A sum of squares for the XY model on an infinite chain with second-neighbour bonds

Each site has a spin ½ with Pauli matrices X, Y, Z, and a string is a product of these. H is the sum of h over all shifts of the site numbers. Enclose the ground-state energy per site, e₀, for
  (a) h = 4X₁X₂ + 2X₁X₃ + 2Y₁Y₂ + Y₁Y₃
  (b) h = −3X₁X₂ − X₁X₃ − 4Y₁Y₂ − 4Y₁Y₃

Bounds are rounded outwards (lower ones down, upper ones up). Percentages come from the rounded numbers as printed.

(a) Giving each term its own lowest eigenvalue, e₀ ≥ −9. The aim is to write the energy as a constant plus squares A†A, whose means cannot be negative. H is unchanged by shifts. Average the ground state over them, and write ≃ between operators that then have equal means. In A†A, two strings with real coefficients leave a cross term only if they commute, and a relative factor i reverses that. Take
  A₁ = 5 + 10Y₁Y₂ + 5Y₁Y₃ + 5X₂X₃ + 2Y₂Y₃ − 3iY₁Z₂X₃ − 7iZ₁Y₂X₃ − 3iZ₁X₂Y₃ − 5Z₁Z₂
    A₁†A₁ = 271 + 90Y₁Y₂ + 90Y₁Y₃ + 180X₂X₃ + 90Y₂Y₃ + 8Z₁Z₂ + 170X₁X₃ + 172X₁X₂ − 8Z₂Z₃ + 2Z₁Z₃ ≃ 271 + 180Y₁Y₂ + 90Y₁Y₃ + 352X₁X₂ + 170X₁X₃ + 2Z₁Z₃
Let W = A₁†A₁, and compare it with the energy term by term:
operator | coefficient in W | in 90h
X₁X₂ | 352 | 360
X₁X₃ | 170 | 180
Y₁Y₂ | 180 | 180
Y₁Y₃ | 90 | 90
Z₁Z₃ | 2 | 0
1 | 271 | 0
So 90h ≃ W − 271 + 8X₁X₂ + 10X₁X₃ − 2Z₁Z₃. As ⟨W⟩ ≥ 0 and no string's mean exceeds 1 in size, e₀ ≥ (−271 − 8 − 10 − 2)/90 = −97/30 ≥ −3.2334.

For an upper bound, take the state (unnormalized, with Z = 1 on ↑), repeated every two sites:
  |↑↓⟩ − |↓↑⟩ on sites 2 and 3, with ⟨X₂⟩ = ⟨Y₂⟩ = ⟨X₃⟩ = ⟨Y₃⟩ = 0, ⟨X₂X₃⟩ = ⟨Y₂Y₃⟩ = −1
A term's mean is the product of its parts' means in the blocks. The terms of h and of its shift by 1 give e₀ ≤ [4·(−1) + 2·(−1)]/2 = −3.

Hence −3.2334 ≤ e₀ ≤ −3, a gap of 7.8% of the trial energy's depth below the spectrum's mean (at 0). A ring of 12 sites gives −3.000 (uncertified).

(b) Term by term, e₀ ≥ −12. Average as before. Take
  A₁ = 2 − 6Y₁Y₃ + 4Y₂Y₃ − 2iY₁X₂Z₃ + iX₁Y₂Z₃ + Z₁Z₂
    A₁†A₁ = 62 − 24Y₁Y₃ + 16Y₂Y₃ − 48Y₁Y₂ − 24X₂X₃ − 8X₁X₃ ≃ 62 − 24Y₁Y₃ − 32Y₁Y₂ − 24X₁X₂ − 8X₁X₃
Let W = A₁†A₁:
operator | in W | in 8h
X₁X₂ | −24 | −24
X₁X₃ | −8 | −8
Y₁Y₂ | −32 | −32
Y₁Y₃ | −24 | −32
1 | 62 | 0
So 8h ≃ W − 62 − 8Y₁Y₃. Thus e₀ ≥ (−62 − 8)/8 = −35/4 = −8.75.

For an upper bound, take the state, repeated every two sites:
  6i|↑↑⟩ + 7|↑↓⟩ + 7|↓↑⟩ − 6i|↓↓⟩ on sites 2 and 3, with ⟨X₂⟩ = ⟨X₃⟩ = 0, ⟨Y₂⟩ = ⟨Y₃⟩ = −84/85, ⟨X₂X₃⟩ = 13/85, ⟨Y₂Y₃⟩ = 1
The terms of h and of its shift by 1 give e₀ ≤ [−4·(−84/85)·(−84/85) − 4·(−84/85)·(−84/85) − 3·(13/85) − 4 − 4·(−84/85)·(−84/85)]/2 ≤ −8.0890.

Hence −8.75 ≤ e₀ ≤ −8.0890, a gap of 8.2% of the trial energy's depth below the spectrum's mean (at 0). A ring of 12 sites gives −8.239.